The order of the low levels of Be₂Li⁹⁺ (isosceles triangle with apex angle 120°, R = 1.25 bohr)

Two electrons move in the continuum around fixed nuclei: Be(1) and Be(2) are each a distance R from Li, at an angle of 120°, where R = 1.25. In atomic units Ĥ = h₁ + h₂ + 1/r₁₂, with h = −∇²/2 − 4/r_Be(1) − 3/r_Li − 4/r_Be(2). Energies omit the nuclear repulsion, 2·12/1.25 + 16/2.165 ≈ 26.590. The point group is C2v, with Be(1) at (0, 1.08, −0.17), Li at (0, 0, 0.45) and Be(2) at (0, −1.08, −0.17). Levels are numbered 1¹A₁, 2¹A₁, … in each sector. How much of their order can be proved?

Bounds are rounded outwards (lower ones down, upper ones up). Gaps come from the printed numbers.

The states of h below −2.98 are counted by the eigenvalues above 1 of its Birman–Schwinger kernel. Expanding that in 1950 Sturmians, with a bound on the rest, shows that eigenvalue number 27 is at most 0.985, so there are only 26: 11×a₁ + 7×b₂ + 5×b₁ + 3×a₂. Gaussian orbitals |i⟩ approximate those, and 2×b₁ + 3×b₂ + 4×a₁ + a₂ more allow for correlation. Bounds on their residuals prove h ≥ Σ eᵢ|i⟩⟨i| − 2.98(1 − P), where P projects on all 36. These are the main ones used below, with their radius about the centre of charge, their mean inverse distance from each kind of centre (which shows where they sit) and their e:

orbital | √⟨r²⟩ | ⟨1/r_Be(1)⟩ | ⟨1/r_Li⟩ | e
1a₁ | 1.08 | 2.02 | 1.07 | −12.472
1b₂ | 1.14 | 2.23 | 0.83 | −12.291
2a₁ | 0.777 | 1.07 | 2.89 | −10.611
3a₁ | 1.06 | 0.89 | 1.07 | −6.780
1b₁ | 1.1 | 0.79 | 1.04 | −6.627
2b₂ | 1.2 | 0.96 | 1.16 | −6.196

Without repulsion a configuration has its bare energy, the sum of its e. A state with an electron outside P is only known to lie above −12.472 − 2.98 = −15.452, a ceiling on every bound from these orbitals. Bazley's projection restores part of the repulsion: by Cauchy–Schwarz, 1/r₁₂ is at least the operator that is (Q r₁₂ Q)⁻¹ on a set Q of configurations and 0 elsewhere, so that replacement lowers every level. Here Q holds all 1296 products, and the true Ĥ in the same space gives upper bounds (29 s). Each gap is relative to the level's distance below the one-electron ion at −12.465.

level | leading configuration (uncertified) | its bare energy | lower | upper | gap
1¹A₁ | (1a₁)² 62% | −12.472 − 12.472 = −24.944 | −24.277 | −24.259 | 0.15%
1³B₂ | 1a₁ 1b₂ over 99% | −12.472 − 12.291 = −24.763 | −24.253 | −24.238 | 0.13%
1¹B₂ | 1a₁ 1b₂ 78% | −12.472 − 12.291 = −24.763 | −22.979 | −22.834 | 1.4%
2¹A₁ | (1b₂)² 45% | −12.291 − 12.291 = −24.582 | −22.944 | −22.800 | 1.4%
1³A₁ | 1a₁ 2a₁ over 99% | −12.472 − 10.611 = −23.083 | −22.278 | −22.236 | 0.43%
2³B₂ | 1b₂ 2a₁ over 99% | −12.291 − 10.611 = −22.902 | −22.121 | −22.081 | 0.42%
3¹A₁ | 1a₁ 2a₁ 74% | −12.472 − 10.611 = −23.083 | −21.828 | −21.623 | 2.2%
2¹B₂ | 1b₂ 2a₁ 77% | −12.291 − 10.611 = −22.902 | −21.747 | −21.558 | 2.1%
4¹A₁ | (2a₁)² 94% | −10.611 − 10.611 = −21.222 | −19.700 | −19.471 | 3.3%
2³A₁ | 1a₁ 3a₁ 97% | −12.472 − 6.780 = −19.252 | −18.484 | −18.457 | 0.45%
5¹A₁ | 1a₁ 3a₁ 95% | −12.472 − 6.780 = −19.252 | −18.407 | −18.358 | 0.83%
1³B₁ | 1a₁ 1b₁ 96% | −12.472 − 6.627 = −19.099 | −18.381 | −18.360 | 0.36%
1¹B₁ | 1a₁ 1b₁ 95% | −12.472 − 6.627 = −19.099 | −18.332 | −18.303 | 0.50%
3³B₂ | 1b₂ 3a₁ 96% | −12.291 − 6.780 = −19.071 | −18.311 | −18.288 | 0.39%
3¹B₂ | 1b₂ 3a₁ 94% | −12.291 − 6.780 = −19.071 | −18.278 | −18.240 | 0.66%
1³A₂ | 1b₂ 1b₁ 95% | −12.291 − 6.627 = −18.918 | −18.217 | −18.199 | 0.31%
1¹A₂ | 1b₂ 1b₁ 92% | −12.291 − 6.627 = −18.918 | −18.210 | −18.189 | 0.37%
4³B₂ | 1a₁ 2b₂ 94% | −12.472 − 6.196 = −18.668 | −17.914 | −17.879 | 0.65%
4¹B₂ | 1a₁ 2b₂ 89% | −12.472 − 6.196 = −18.668 | −17.845 | −17.773 | 1.4%
3³A₁ | 1b₂ 2b₂ 92% | −12.291 − 6.196 = −18.487 | −17.770 | −17.738 | 0.61%

The same calculation puts every other level at −17.709 or above, so exactly 11·1 + 9·3 = 38 states lie lower, counting each level's spin and spatial degeneracy. The proved order is 1¹A₁ < 1³B₂ < {1¹B₂, 2¹A₁} < 1³A₁ < 2³B₂ < {3¹A₁, 2¹B₂} < 4¹A₁ < 2³A₁ < {5¹A₁, 1³B₁} < {1¹B₁, 3³B₂} < 3¹B₂ < {1³A₂, 1¹A₂} < 4³B₂ < 4¹B₂ < 3³A₁, with overlapping enclosures in braces. Repulsion puts 2³B₂ below 3¹A₁, although 1b₂ 2a₁ starts 0.181 above 1a₁ 2a₁.

Separate Temple–Lehmann bounds with correlated Gaussians narrow 1¹A₁ to [−24.261019, −24.260883], 1³B₂ to [−24.2388579, −24.2388126], 1¹B₂ to [−22.843536, −22.843225] and 2³B₂ to [−22.08320, −22.08301].

Where one configuration makes up at least half of both a triplet and a singlet of the same symmetry, the best of these enclosures test Hund's rule. The means are those of the pure configuration in each spin:

configuration | levels | ⟨r₁₂⟩ | ⟨1/r₁₂⟩ | singlet − triplet | lower level
1a₁ 1b₂ | 1³B₂, 1¹B₂ | 2.04, 0.625 | 0.519, 2.29 | [1.3952766, 1.3956329] | triplet
1a₁ 2a₁ | 1³A₁, 3¹A₁ | 1.33, 1.18 | 0.825, 1.27 | [0.408, 0.655] | triplet
1b₂ 2a₁ | 2³B₂, 2¹B₂ | 1.43, 1.23 | 0.794, 1.10 | [0.33601, 0.52520] | triplet
1a₁ 3a₁ | 2³A₁, 5¹A₁ | 1.42, 1.36 | 0.824, 0.960 | [0.050, 0.126] | triplet
1a₁ 1b₁ | 1³B₁, 1¹B₁ | 1.51, 1.44 | 0.777, 0.876 | [0.028, 0.078] | triplet
1b₂ 3a₁ | 3³B₂, 3¹B₂ | 1.45, 1.41 | 0.818, 0.906 | [0.010, 0.071] | triplet
1b₂ 1b₁ | 1³A₂, 1¹A₂ | 1.53, 1.52 | 0.767, 0.821 | [−0.011, 0.028] | undecided
1a₁ 2b₂ | 4³B₂, 4¹B₂ | 1.49, 1.46 | 0.836, 1.01 | [0.034, 0.141] | triplet